Foreseeing from small pieces where a 2-RDM bound needs help: 10 electrons in 8 orbitals of formyl cyanide

Formyl cyanide (C₂HNO, SMILES O=CC#N, with its heavy atoms numbered from the left). It lies in the xy plane. Bond lengths in Å: O–C2 1.20; C2–C3 1.45; C3–N 1.15. We keep 10 electrons in 8 localized RHF/6-31G orbitals, and freeze the other 18. Filled in the mean field: 1 = σ(C2–C3), 2 = sp(O), 3 = πz(O–C2), 4 = p(O), 5 = πz(C3–N). Empty: 6 = πz*(O–C2), 7 = πz*(C3–N), 8 = σ*(C2–C3).

H = Σ h_pq E_pq + ½ Σ (pq|rs)(E_pq E_rs − δ_qr E_ps), where E_pq = a_p†a_q + b_p†b_q, and a and b annihilate up and down electrons. Our bounds are for this finite model, defined by these rounded integrals, with h_pq = h_qp, (pq|rs) = (qp|rs) = (rs|pq) and all others zero. Repulsion integrals under 15 were replaced by their mean field. All energies are in millihartree.
h11 = −4251, h22 = −5053, h33 = −4469, h44 = −4756, h55 = −2954, h66 = −4000, h77 = −2621, h88 = −3327, h12 = 21, h14 = 82, h18 = −166, h28 = −19, h35 = −104, h36 = −526, h37 = 185, h48 = −164, h56 = 147, h57 = −406, h67 = 136
(11|11) = 719, (11|22) = 262, (11|33) = 358, (11|44) = 300, (11|55) = 393, (11|66) = 429, (11|77) = 417, (11|88) = 664, (22|22) = 886, (22|33) = 570, (22|44) = 722, (22|55) = 172, (22|66) = 504, (22|77) = 177, (22|88) = 301, (33|33) = 559, (33|44) = 567, (33|55) = 213, (33|66) = 532, (33|77) = 219, (33|88) = 395, (44|44) = 760, (44|55) = 190, (44|66) = 506, (44|77) = 196, (44|88) = 342, (55|55) = 509, (55|66) = 240, (55|77) = 525, (55|88) = 374, (66|66) = 562, (66|77) = 247, (66|88) = 470, (77|77) = 564, (77|88) = 397, (88|88) = 670
(15|15) = 26, (16|16) = 22, (17|17) = 33, (18|18) = 152, (23|23) = 64, (24|24) = 108, (26|26) = 56, (34|34) = 25, (36|36) = 169, (46|46) = 16, (48|48) = 24, (57|57) = 158, (68|68) = 27, (78|78) = 23
(11|18) = −16, (11|35) = 28, (11|36) = −95, (11|48) = −48, (11|57) = 123, (11|67) = 25, (22|18) = 42, (22|28) = 19, (22|36) = 213, (22|37) = −47, (22|48) = 86, (22|56) = −33, (22|57) = 29, (22|67) = −24, (33|18) = 71, (33|36) = 85, (33|37) = −41, (33|48) = 33, (33|56) = −38, (33|57) = 40, (44|18) = 49, (44|36) = 169, (44|37) = −45, (44|48) = 79, (44|56) = −33, (44|57) = 35, (44|67) = −18, (55|18) = −78, (55|36) = −36, (55|37) = 30, (55|48) = −26, (55|56) = 41, (55|57) = −22, (66|18) = 93, (66|35) = 18, (66|37) = −35, (66|56) = −41, (66|57) = 51, (77|14) = 16, (77|18) = −90, (77|36) = −36, (77|37) = 33, (77|48) = −28, (77|56) = 41, (77|57) = −32, (88|18) = 17, (88|35) = 26, (88|36) = −93, (88|48) = −43, (88|57) = 112, (88|67) = 27
(13|16) = −16, (13|68) = −17, (14|18) = −21, (15|17) = 28, (15|58) = −15, (15|78) = −22, (16|68) = 22, (17|58) = −19, (17|78) = −26, (18|36) = −32, (18|37) = −15, (18|56) = −29, (18|57) = −36, (23|26) = 57, (24|28) = 25, (34|46) = 18, (35|36) = −18, (35|57) = 19, (36|37) = −15, (36|48) = 48, (36|67) = −21, (38|68) = −15, (57|67) = 20, (58|78) = 17

We want to raise a lower bound on the energy E of the lowest singlet. In a large molecule, trying every condition would be too slow. Can small pieces of it, as in the method of increments, tell us which to add? The variational 2-RDM (two-electron reduced density matrix) lower bound, or bootstrap, is a semidefinite program. Its unknowns are the one- and two-body moments (expectation values), and it minimizes ⟨H⟩ under conditions that the true state meets. The moments that it finds, the minimizer, need not be those of any state. They can be taken real, and averaged over spin rotations and the changes of orbitals' signs that leave H unchanged. We start with the sum rules ⟨N⟩ = 10, ⟨E_pq N⟩ = 10⟨E_pq⟩ and ⟨S²⟩ = 0, and with ⟨O†O⟩ ≥ 0 for every O that removes two electrons (the P condition), adds two (Q) or moves one (G). At each step we try several further conditions, and keep the cheapest that gains at least two thirds as much as the best.

For orbital 1, say, α1 = a1†a1, β1 = b1†b1, α1′ = 1 − α1, n1 = E11, m1 = 2 − n1, S1 is its spin, and z1, s1 and d1 project on zero, single and double occupation. A configuration lists the number of electrons in each orbital. The upper bound comes from a truncated configuration-interaction (CI) trial state, here multireference CISD (up to two electrons moved from 22222000, 22022200 or 22220020), at −25079.435. Its main configurations, with their weights rounded down, are 22222000 91.2%, 22022200 3.8%, 22220020 3.0%, 02222002 0.41%, 22112101 0.26%, 22022110 0.21%. We build several such states with the help of full CI, which is affordable here, and pick one with a small error. Full CI also guides the search, by showing how much is left to gain. Numbers are computed in floating point unless they are called proved. Proved bounds are rounded outwards. Unproved energies and gains can be off by 1 in their last digit, as we round them so that they add up. Working uses the printed numbers, an expectation value given without working uses the unrounded moments, and a 0 may be a small number rounded.

We group each empty orbital with the filled one with which it has the largest exchange integral (pq|pq), which gives {1,8}, {2}, {3,6}, {4} and {5,7}. A piece is a few of these groups, with the other orbitals frozen at their mean-field occupations. P, Q and G are exact for two electrons or two holes, so the error starts with pairs of groups. We compare them with the lowest singlet of each such piece that has two to four empty orbitals.
piece | filled orbitals | largest integral that excites both | gap
{1,3,6,8} | σ(C2–C3) and πz(O–C2) | (18|36) = −32 | 0.887
{1,5,7,8} | σ(C2–C3) and πz(C3–N) | (18|57) = −36 | 2.264
{3,5,6,7} | πz(O–C2) and πz(C3–N) | none | 0.218
If these errors simply added, the whole bound's would be 3.369.

Step 1. P, Q and G give −25088.759, which leaves a gap of 9.324. We show a few of the moments, rounded, in units of 10⁻⁴. We mostly pick ones that differ a lot from the trial state's, or that a test below depends on.
moment | meaning | trial state | minimizer
d8 | σ*(C2–C3) doubly occupied | 46 | 73
z1 | σ(C2–C3) empty | 47 | 85
m5n6 | holes in πz(C3–N) times electrons in πz*(O–C2) | 88 | 439
n6n7 | electrons in πz*(O–C2) times electrons in πz*(C3–N) | 88 | 493
S1·S8 | spin correlation of σ(C2–C3) and σ*(C2–C3) | −13 | −22
E81² | a pair from σ(C2–C3) to σ*(C2–C3) | −1320 | −1554
E63E84 | electrons from πz(O–C2) to πz*(O–C2) and from p(O) to σ*(C2–C3) | −1005 | −1440
Against the trial state, the minimizer changes the terms of H that move no electrons by +15.35. Among the others, it saves most on moving two electrons from πz(O–C2) and p(O) to πz*(O–C2) and σ*(C2–C3) (−4.18), then a pair from σ(C2–C3) to σ*(C2–C3) (−3.55), then two electrons from σ(C2–C3) and πz(C3–N) to πz*(O–C2) and σ*(C2–C3) (−2.41).
With K = n6 + n7 + n8 electrons excited, ⟨K(K − 1)⟩/⟨K⟩ would be 1 for double excitations alone. It is 1.07 in the trial state and 1.76 in the minimizer, whose excitations come in larger bunches.

To find the numbered tests, we scan thousands of simple inequalities at the minimizer, and pick a few that it breaks, favouring short ones with a large estimated gain.

(1) W = 2 S1·S8 + S1·S3 vanishes unless σ(C2–C3) has an unpaired electron. If only orbital 8 has one too, W ≥ −3/2, and if only 3 has, W ≥ −¾. If both have, W is ¾ in the quartet and −¾ ± ½√3 in the doublets. So, rounding down, W ≥ −(13/8) s1.
⟨(13/8) s1 + 2 S1·S8 + S1·S3⟩ = (13/8)(24) + 2(−22) + (−12) = −17, which is impossible. The trial state gives 25.5.

(2) X = α1′ + α4′ + β8 − β1′ − α8 takes integer values, so X(X − 1) ≥ 0.
⟨½X(X − 1)⟩ = ⟨β1′ + α8 − α1′β1′ + α1′α4′ − β1′α4′ − α1′α8 + β1′α8 + α1′β8 − β1′β8 − α4′α8 + α4′β8 − α8β8⟩ = 97 + 102 − 85 + 37 − 29 − 95 + 80 + 80 − 95 − 52 + 25 − 73 = −8, which is impossible. The trial state gives 15.2.

Erdahl's T1 condition is ⟨O†O + OO†⟩ ≥ 0 for any sum O of products of three annihilators. The three-body terms cancel. T2 is like T1, but for products of a creator followed by two annihilators. Braces limit O to some orbitals. Doublet or quartet limits O to that spin. We can ask that a few orbitals have a positive reduced density matrix, with only the electron numbers and spins that the other orbitals can complete. Its higher moments are new unknowns, shared with any other condition on those orbitals.
A condition's cost is its number of Lagrange multipliers: one for an equation or inequality, and r(r + 1)/2 for each spin block with r rows, which makes 6304 for P, Q and G. Its gain is the rise in the bound when we add it and solve again. Its gain in its piece is defined in the same way, for the piece made of its own orbitals, with the conditions kept so far that lie there.
condition | cost | gain in its piece | gain
T1 on {1,5,7,8} | 220 | 2.245 | 2.001
T1 on {3,5,6,7} | 220 | 0.194 | 0.418
quartet T2 on {1,3,6,8} | 300 | 0.864 | 0.750
density matrix of {1,3,6,8} | 902 | 0.887 | 1.444
density matrix of {1,5,7,8} | 902 | 2.264 | 3.110
density matrix of {3,5,6,7} | 902 | 0.218 | 1.470
We keep the density matrix of {1,5,7,8}, and the gap falls to 6.214.

Step 2.
moment | meaning | trial state | minimizer
m1n8 | holes in σ(C2–C3) times electrons in σ*(C2–C3) | 210 | 290
m3n7 | holes in πz(O–C2) times electrons in πz*(C3–N) | 107 | 467
m4n8 | holes in p(O) times electrons in σ*(C2–C3) | 36 | 141
n6n7 | electrons in πz*(O–C2) times electrons in πz*(C3–N) | 88 | 485
E63E84 | electrons from πz(O–C2) to πz*(O–C2) and from p(O) to σ*(C2–C3) | −1005 | −1369
⟨K(K − 1)⟩/⟨K⟩ is 1.68, against 1.07 in the trial state.

The negative eigenvalues of the whole T1 matrix, over spin orbitals, add up to −1151 in those units, with most weight on products of the orbitals 168 (11%), 357 (9%), 148 (6%) and 157 (6%). Those of T2 add up to −6507, led by 6†36 (3%), 3†18 (3%), 3†36 (3%) and 3†16 (2%).

(3) X = α1′ + α4′ − α8 takes integer values, so X(X − 1) ≥ 0.
⟨½X(X − 1)⟩ = ⟨α8 + α1′α4′ − α1′α8 − α4′α8⟩ = 95 + 25 − 80 − 49 = −9, which is impossible. The trial state gives 3.9.

(4) X = m1 + m4 − n8, or 4 less the electrons in σ(C2–C3), p(O) and σ*(C2–C3), takes integer values, so X² ≥ X.
⟨X⟩ = ⟨m1 + m4 − n8⟩ = 178 + 108 − 189 = 97
⟨X²⟩ = ⟨m1 + m4 + n8 + 2 z1 + 2 z4 + 2 d8 + 2 m1m4 − 2 m1n8 − 2 m4n8⟩ = 178 + 108 + 189 + 2(64) + 2(10) + 2(61) + 2(89) − 2(290) − 2(141) = 61
⟨½X(X − 1)⟩ = ½(61) − ½(97) = −18, which is impossible. The trial state gives 4.4.

T2′ extends T2 by letting each of its two squares add its own single annihilators, on any of the same orbitals, to O.
condition | cost | gain in its piece | gain
T1 on {1,3,6,8} | 220 | 0.864 | 0.412
T1 on {1,5,7,8} | 220 | 0.000 | 0.000
T1 on {3,5,6,7} | 220 | 0.194 | 0.384
quartet T2 on {1,3,6,8} | 300 | 0.864 | 0.197
T1 on {1,4,5,7,8} | 875 | 0.004 | 0.552
quartet T2 on {1,4,5,7,8} | 1275 | 0.006 | 0.343
T2′ on {3,5,6,7} | 2928 | 0.218 | 0.879
The last addition has cut the gain of T1 on {1,5,7,8} from 2.001 to 0.000. We keep T2′ on {3,5,6,7}, and the gap falls to 5.335.

Step 3.
moment | meaning | trial state | minimizer
m4 | holes in p(O) | 37 | 107
m1n8 | holes in σ(C2–C3) times electrons in σ*(C2–C3) | 210 | 281
n6n7 | electrons in πz*(O–C2) times electrons in πz*(C3–N) | 88 | 262
n6n8 | electrons in πz*(O–C2) times electrons in σ*(C2–C3) | 58 | 201
E63E84 | electrons from πz(O–C2) to πz*(O–C2) and from p(O) to σ*(C2–C3) | −1005 | −1347
⟨K(K − 1)⟩/⟨K⟩ is 1.43, against 1.07 in the trial state.

(5) This tests the amplitude for moving two electrons from p(O) and πz*(O–C2) to πz(O–C2) and σ*(C2–C3) with the T2 operators u = a6†a1a8, v = a3†a1a4 and w = b3†a1b1, writing (u,v) for ⟨u†v + vu†⟩.
(u,u) = ⟨α1α6′α8 + α1′α6α8′⟩ = ⟨α8 + α1′α6 − α1′α8 − α6α8⟩ = 91 + 38 − 77 − 52 = 0
(v,v) = ⟨α1α3′α4 + α1′α3α4′⟩ = ⟨α3′ − α1′α3′ + α1′α4′ − α3′α4′⟩ = 476 − 18 + 26 − 16 = 468
(w,w) = ⟨α1β1β3′ + α1′β1′β3⟩ = ⟨β3′ + α1′β1′ − α1′β3′ − β1′β3′⟩ = 476 + 62 − 30 − 18 = 490
(u,v) = ⟨a3†a8†a6a4⟩ = −74
(u,w) = ⟨a8†b3†b1a6⟩ = 47
(v,w) = ⟨a4†b3†b1a3⟩ = −5
For O = 8u + v − w, (O,O) = 64(0) + 468 + 490 + 16(−74) − 16(47) − 2(−5) = −968, which is impossible. The trial state gives 705.

From here on, if no candidate gains much, we also try T2′ on one or two pieces of three groups, which we pick by an estimate on the whole molecule.
condition | cost | gain in its piece | gain
T1 on {1,5,7,8} | 220 | 0.000 | 0.000
T1 on {1,3,4,6,8} | 875 | 0.817 | 1.061
T1 on {1,4,5,7,8} | 875 | 0.004 | 0.408
density matrix of {1,3,6,8} | 902 | 0.887 | 0.862
quartet T2 on {1,4,5,7,8} | 1275 | 0.006 | 0.329
We keep T1 on {1,3,4,6,8}, and the gap falls to 4.274.

Step 4.
moment | meaning | trial state | minimizer
m3n7 | holes in πz(O–C2) times electrons in πz*(C3–N) | 107 | 237
m5n6 | holes in πz(C3–N) times electrons in πz*(O–C2) | 88 | 213
n6n7 | electrons in πz*(O–C2) times electrons in πz*(C3–N) | 88 | 236
E63E84 | electrons from πz(O–C2) to πz*(O–C2) and from p(O) to σ*(C2–C3) | −1005 | −1200
E81E65 | electrons from σ(C2–C3) to σ*(C2–C3) and from πz(C3–N) to πz*(O–C2) | 516 | 772
Against the trial state, the minimizer changes the terms of H that move no electrons by +8.48. Among the others, it saves most on moving two electrons from πz(O–C2) and p(O) to πz*(O–C2) and σ*(C2–C3) (−1.87), then two electrons from σ(C2–C3) and πz(C3–N) to πz*(O–C2) and σ*(C2–C3) (−1.48), then an electron from πz*(O–C2) to πz*(C3–N) (−1.39).
⟨K(K − 1)⟩/⟨K⟩ is 1.37, against 1.07 in the trial state.

The negative eigenvalues of T1 add up to −522, led by 157 (13%), 578 (9%), 168 (7%) and 178 (6%). Those of T2 add up to −2977, led by 8†57 (3%), 6†18 (3%), 8†36 (2%) and 6†68 (2%).

condition | cost | gain in its piece | gain
quartet T2 on {3,5,6,7} | 300 | 0.000 | 0.000
density matrix of {1,3,6,8} | 902 | 0.887 | 0.162
quartet T2 on {1,2,3,6,8} | 1275 | 0.874 | 0.006
quartet T2 on {1,3,4,6,8} | 1275 | 0.047 | 0.157
T2′ on {1,3,6,8} | 2928 | 0.887 | 0.023
T2′ on {1,3,4,6,8} | 10455 | 0.248 | 0.651
T2′ on {1,4,5,7,8} | 10455 | 0.011 | 0.373
T2′ on {1,3,5,6,7,8} | 30201 | 1.758 | 2.362
We keep T2′ on {1,3,5,6,7,8}, and the gap falls to 1.912.

Step 5. The unit is now 10⁻⁵.
moment | meaning | trial state | minimizer
m4 | holes in p(O) | 369 | 689
m3n6 | holes in πz(O–C2) times electrons in πz*(O–C2) | 16958 | 17392
m3n7 | holes in πz(O–C2) times electrons in πz*(C3–N) | 1065 | 1434
S4·S7 | spin correlation of p(O) and πz*(C3–N) | 0 | −75
E63E84 | electrons from πz(O–C2) to πz*(O–C2) and from p(O) to σ*(C2–C3) | −10052 | −11264

(6) X = α6 + α7 − α3′ takes integer values, so X(X − 1) ≥ 0.
⟨½X(X − 1)⟩ = ⟨α3′ − α3′α6 − α3′α7 + α6α7⟩ = 4622 − 4484 − 378 + 223 = −17, which is impossible. The trial state gives 5.9.

condition | cost | gain in its piece | gain
T1 on {3,5,6,7} | 220 | 0.000 | 0.029
T1 on {3,4,5,6,7} | 875 | 0.000 | 0.029
density matrix of {1,3,6,8} | 902 | 0.887 | 0.000
quartet T2 on {1,2,3,6,8} | 1275 | 0.874 | 0.005
quartet T2 on {2,3,5,6,7} | 1275 | 0.000 | 0.000
T2′ on {1,5,7,8} | 2928 | 0.000 | 0.000
T2′ on {1,3,4,6,8} | 10455 | 0.248 | 0.196
T2′ on {1,4,5,7,8} | 10455 | 0.011 | 0.052
We keep T2′ on {1,3,4,6,8}, and the gap falls to 1.716.

At two of the five steps, a condition with the largest gain in its piece also gained most in the whole. These five additions cost 45361. Leaving out each addition in turn would lose 0.000, 0.000, 0.003, 1.907 and 0.196. So T2′ on {3,5,6,7}, for one, could now be dropped. For comparison, P, Q and G would leave 3.458 with all of T1 at a cost of 15792, or 0.588 with all of T2′ at a cost of 164856.

For the conditions that we kept, the Lagrange multipliers write H as a constant plus terms with nonnegative expectation values (a sum-of-squares certificate, too long to print). Rounding them and the trial state, checking in exact arithmetic and rounding the result outwards proves −25081.152 ≤ E ≤ −25079.435.
Evaluating the certificate in the trial state shows where the remaining gap is, rounded so as to add up: 0.035 in P, 0.198 in Q, 0.448 in G, 0.043 in T1 on {1,3,4,6,8}, 0.683 in T2′ on {1,3,5,6,7,8} and 0.309 in T2′ on {1,3,4,6,8}. The other conditions have under 0.001 each. Full CI gives −25079.799, so 0.364 of the gap is the trial state's own error.